Onsager's bound for 180 ions in an anisotropic harmonic trap

180 classical point ions move in three dimensions, each of charge q = 1. A pair at distance r has the energy qq′/r, and the trap gives each particle (2x² + 3y² + 3z²)/2. Enclose the lowest energy E₀.

Bounds are rounded outwards (lower ones down, upper ones up), and the balanced spring constants down. Gaps come from the printed bounds.

Onsager's idea is to smear each charge over a ball of radius a. By Newton's theorem that can only lower the repulsions, and it adds the self-energy 3q²/(5a). The result is a charged fluid, whose energy is convex in its density, so it can't lie below the fluid's equilibrium.

The fluid. A uniform ellipsoid with charge Q = 180 cancels the trap if its semi-axes have the product 3Q/8 = 135/2 and its depolarizing factors are 1/4, 3/8 and 3/8. The semi-axes X, Y, Z = 5.07813, 3.64587, 3.64587 balance spring constants of 1.99999, 2.99998, 2.99998, just below the true ones, which keeps the bound valid. Its energy is 0.9Q² R_F(X², Y², Z²) = 29160 × 0.2432006 ≈ 7091.73, with Carlson's elliptic integral.

Smearing also raises a particle's trap energy by (4/5)qa². The two costs are least at a³ = (3/8)q, when the ball has the fluid's density, and then total 0.9q²/a. So a = 0.7211, and with the unrounded a each particle costs 1.24805. Subtracting 224.65 gives E₀ ≥ 6867.08.

The best of 54 numerical descents gives 6867.08 ≤ E₀ ≤ 6870.01. Smearing adds 18.72 to each of its second moments Σqx², which the table compares with the fluid's.
axis | fluid's edge | farthest particle | fluid's moment | crystal's | smeared crystal's
x | 5.08 | 4.51 | 928.3 | 910.0 | 928.7
y | 3.65 | 3.10 | 478.5 | 459.8 | 478.5
z | 3.65 | 3.11 | 478.5 | 460.2 | 478.9

Overlapping balls account for 19.0% of the gap (uncertified, from unrounded values): 719 pairs within 1.44, the closest at 1.08. The rest is the smeared crystal's energy above the fluid's. Relative to the correlation energy, 221.7, by which the crystal undercuts the 7091.73 of the fluid, the gap is 1.3%. Other shapes, each at its best size, do no better:
smearing | lower bound | gap
hollow spheres | 6855.8 | 6.4%
Gaussian clouds | 6859.4 | 4.8%

By the virial theorem the trap holds a third of E₀, so in any ground state its energy is between 2289.02 and 2290.01.